A Delsarte–Yudin test of a cyclic code of length 28 and dimension 7 over GF(2) as a ground state of 1/(r² + 1) on S²⁷

N = 128 classical particles lie on the unit sphere in ℝ²⁸, and r is the chord between two. The energy E sums 1/(r² + 1) over all 8128 pairs, and E₀ is its minimum. The candidate is the sequences of length 28 over GF(2) that obey the linear recurrence with characteristic polynomial z⁷ + z⁶ + z⁴ + z³ + z² + 1, with each symbol replaced by ±1 and the whole vector normalized.

Bounds are rounded outwards (lower ones down, upper ones up). Unlike other decimals, differences from a bound (also as percentages) use its printed value, and shares of the slack are rounded so that they add up.

Words that differ in w places have the inner product 1 − (1/14)w. The code is linear, and listing it gives each word's partners as 4 at w = 7, 7 at w = 12, 28 at w = 13, 48 at w = 14, 28 at w = 15, 7 at w = 16, 4 at w = 21, 1 at w = 28.

With t = x·y = 1 − r²/2, a pair has f(t) = 1/(3 − 2t). The zonal polynomials of S²⁷ are P₁ = t, P₂ = (28t² − 1)/27, P₃ = (10t³ − t)/9, P₄ = (320t⁴ − 60t² + 1)/261, … Decimals are calculated from unrounded values, and then rounded.
t | partners n | f | P₂ | P₃ | P₄
−1 | 1 | 1/5 | 1 | −1 | 1
−1/2 | 4 | 1/4 | 2/9 | −1/12 | 2/87
−1/7 | 7 | 7/23 | −1/63 | 13/1029 | −73/208887
−1/14 | 28 | 7/22 | −2/63 | 31/4116 | 562/208887
0 | 48 | 1/3 | −1/27 | 0 | 1/261
1/14 | 28 | 7/20 | −2/63 | −31/4116 | 562/208887
1/7 | 7 | 7/19 | −1/63 | −13/1029 | −73/208887
1/2 | 4 | 1/2 | 2/9 | 1/12 | 2/87
So E/N = ½ Σ n f = 204867/9614. The candidate's structure factors S_k = 1 + Σ n P_k are S₁ = 0, S₂ = 0, S₃ = 0, S₄ = 75008/29841, so it's a 3-design. Any configuration's S_k are sums of squares, and for h = Σ c_k P_k,
2E/N = 128c₀ − h(1) + Σ n (f − h) + Σ_(k≥1) c_k S_k.
A bound needs h ≤ f and c₁, c₂, … ≥ 0.

In an ideal 3-design, the 127 partners would have Σt = −1, Σt² = 25/7, Σt³ = −1. Gauss quadrature puts them at the roots of 77t² + 21t − 2, that is at −0.3475, 0.0748, with weights 24.85, 102.15. Let h touch f nearby. The divided differences of f at −1/3, −1/3, 1/10, 1/10 are
order 0: 3/11, 3/11, 5/14, 5/14
order 1: 18/121, 15/77, 25/98
order 2: 90/847, 75/539
order 3: 450/5929
Newton's products expand as
t + 1/3 = 1/3 + P₁
(t + 1/3)² = 37/252 + (2/3) P₁ + (27/28) P₂
(t + 1/3)²(t − 1/10) = 23/2520 + (13/90) P₁ + (153/280) P₂ + (9/10) P₃
So h = 56213/166012 + (1367/5929) P₁ + (23895/166012) P₂ + (405/5929) P₃. The slack f − h = (450/5929)(t + 1/3)²(t − 1/10)²/(3/2 − t) is nonnegative on [−1, 1). Hence E₀/N ≥ (128c₀ − h(1))/2 = (128 × 56213/166012 − 4633/5929)/2, and
21.2802 ≤ E₀/N ≤ 21.3093.

These bounds differ by 0.0291, which is 14% of the 0.209 saved over random positions. Of the slack, 28.1% comes from t = −1, 2.6% from t = −1/2, 1.2% from t = −1/7, 4.7% from t = −1/14, 4.7% from t = 0, 0.3% from t = 1/14, 0.3% from t = 1/7 and 58.1% from t = 1/2. The candidate is not a ground state: numerical descent reaches a verified E/N ≤ 21.2838, which is below the candidate's E/N by 0.0254, or 87% of the gap. So 21.2802 ≤ E₀/N ≤ 21.2838.

Lower degrees give 21.05 (degree 1, contacts at −0.008) and 21.215 (degree 2, contacts at −1, 0.02).